A wire network of seven cells at flux 1/8 per square

1 · · ·
1 2 3 4
5 6 7 7

Equal digits mark the unit squares of one cell, and thin wires follow the cells' outlines. With f = 1/8 flux quanta per square, bound the lowest eigenvalue λ of (−i d/ds − a)², where a is the vector potential along a wire and junctions are Kirchhoff. In a superconductor, λ sets the Little–Parks shift of Tc.

Bounds are rounded outwards (lower ones down, upper ones up). Percentages come from the printed bounds.

From the picture's lower left corner, the junctions are at A(1, 2), B(2, 2), C(3, 2), D(0, 1), E(1, 1), F(2, 1), G(3, 1), H(4, 1), I(1, 0), J(2, 0). A ring of length P whose flux is δ from an integer costs at least (2πδ/P)². Share out each wire's kinetic energy among rings:

cells enclosed | wires | P | flux | level | share | share×level ≥
1 | AD AE DE | 6 | 1/4 | π²/144 | 1/2 | 0.0342
4 | CG CH GH | 4 | 1/8 | π²/256 | 1/4 | 0.0096
4, 7 | CG CH FG FJ HJ | 8 | 3/8 | 9π²/1024 | 1/4 | 0.0216
1, 2, 5 | AB AD BF DI EF EI | 10 | 1/2 | π²/100 | 1/2 | 0.0493
3, 4, 7 | BC BF CH FJ HJ | 8 | 1/2 | π²/64 | 1/4 | 0.0385
3, 6, 7 | BC BF CG EF EI GH HJ IJ | 10 | 1/2 | π²/100 | 1/4 | 0.0246
5, 6, 7 | DE DI EF FG GH HJ IJ | 10 | 1/2 | π²/100 | 1/4 | 0.0246
2, 3, 4, 6 | AB AE BC CH EI FG FJ GH IJ | 10 | 1/2 | π²/100 | 1/4 | 0.0246
2, 3, 5, 6 | AB AE BC CG DE DI FG FJ IJ | 10 | 1/2 | π²/100 | 1/4 | 0.0246

No wire's shares may exceed 1 in all, and each wire collects share×level from every ring through it. The phase θ is for later.

wire | cells beside it | ℓ | θ = 2πf∫x dy | share used | cost per probability
AB | 2 | 1 | 0 | 1 | 0.0493 + 0.0246 + 0.0246 = 0.0985
AD | 1 | 4 | π/4 | 1 | 0.0342 + 0.0493 = 0.0835
AE | 1, 2 | 1 | −π/4 | 1 | 0.0342 + 0.0246 + 0.0246 = 0.0834
BC | 3 | 1 | 0 | 1 | 0.0385 + 0.0246 + 0.0246 + 0.0246 = 0.1123
BF | 2, 3 | 1 | −π/2 | 1 | 0.0493 + 0.0385 + 0.0246 = 0.1124
CG | 3, 4 | 1 | −3π/4 | 1 | 0.0096 + 0.0216 + 0.0246 + 0.0246 = 0.0804
CH | 4 | 2 | −π | 1 | 0.0096 + 0.0216 + 0.0385 + 0.0246 = 0.0943
DE | 1, 5 | 1 | 0 | 1 | 0.0342 + 0.0246 + 0.0246 = 0.0834
DI | 5 | 2 | 0 | 1 | 0.0493 + 0.0246 + 0.0246 = 0.0985
EF | 2, 6 | 1 | 0 | 1 | 0.0493 + 0.0246 + 0.0246 = 0.0985
EI | 5, 6 | 1 | −π/4 | 1 | 0.0493 + 0.0246 + 0.0246 = 0.0985
FG | 3, 7 | 1 | 0 | 1 | 0.0216 + 0.0246 + 0.0246 + 0.0246 = 0.0954
FJ | 6, 7 | 1 | −π/2 | 1 | 0.0216 + 0.0385 + 0.0246 + 0.0246 = 0.1093
GH | 4, 7 | 1 | 0 | 1 | 0.0096 + 0.0246 + 0.0246 + 0.0246 = 0.0834
HJ | 7 | 3 | −π | 1 | 0.0216 + 0.0385 + 0.0246 + 0.0246 = 0.1093
IJ | 6 | 1 | 0 | 1 | 0.0246 + 0.0246 + 0.0246 + 0.0246 = 0.0984

The cheapest wire bounds the whole, so λ ≥ 0.0804, set by CG. From above, London's trial state has constant modulus. If its phase winds (0, 0, 0, 0, 0, 0, 0) times around the cells, its loop currents 2πj obey Kirchhoff's equations, with lengths as resistances and winding − flux as the source:

6j₁ − j₂ − j₅ = −1/4
−j₁ + 4j₂ − j₃ − j₆ = −1/8
−j₂ + 4j₃ − j₄ − j₇ = −1/8
−j₃ + 4j₄ − j₇ = −1/8
−j₁ + 4j₅ − j₆ = −1/8
−j₂ − j₅ + 4j₆ − j₇ = −1/8
−j₃ − j₄ − j₆ + 6j₇ = −1/4

Thus j ≈ (−0.0698, −0.0965, −0.0962, −0.0769, −0.0725, −0.0951, −0.0864), and Σj×(right side) ≈ 0.09370. Times 4π², over the total length 23, this gives λ ≤ 0.1609. The windings (0, 0, 0, 0, 0, 0, 1) give the next-lowest value, 0.2111.

Solving on each wire gives an exact count. The levels below k² number Σ⌊kℓ/π⌋ plus the negative pivots of the Hermitian matrix with diagonal Σ cot kℓ and off-diagonals −Σexp(iθ)/sin kℓ.

Here every kℓ is below π, so only the pivots count.

k | pivots, A to J | count
0.3857 | 4.95, 5.96, 4.77, 3.26, 5.68, 6.55, 4.31, 0.869, 1.87, 0.00088 | 0
0.3858 | 4.95, 5.96, 4.77, 3.26, 5.68, 6.55, 4.31, 0.867, 1.86, −0.0053 | 1

The count gives 0.148764 ≤ λ ≤ 0.148842. The rings reach 54% of that upper bound, and London's exceeds it by 8.1%.

The three methods at this and other fields:

flux f | rings' bound, best shares | λ | London's bound | windings
1/20 | 0.0150 | 0.0255 to 0.0256 | 0.0258 | (0, 0, 0, 0, 0, 0, 0)
1/10 | 0.0603 | 0.0987 to 0.0988 | 0.103 | (0, 0, 0, 0, 0, 0, 0)
1/8 | 0.0852 | 0.148764 to 0.148842 | 0.161 | (0, 0, 0, 0, 0, 0, 0)
1/5 | 0.0980 | 0.228 to 0.229 | 0.251 | (1, 0, 0, 0, 0, 0, 1)
3/10 | 0.123 | 0.255 to 0.256 | 0.337 | (1, 0, 0, 0, 0, 0, 1)
2/5 | 0.0631 | 0.231 to 0.232 | 0.429 | (1, 0, 1, 0, 0, 1, 1)
1/2 | 0.150 | 0.232 to 0.233 | 0.401 | (1, 0, 1, 0, 0, 1, 1)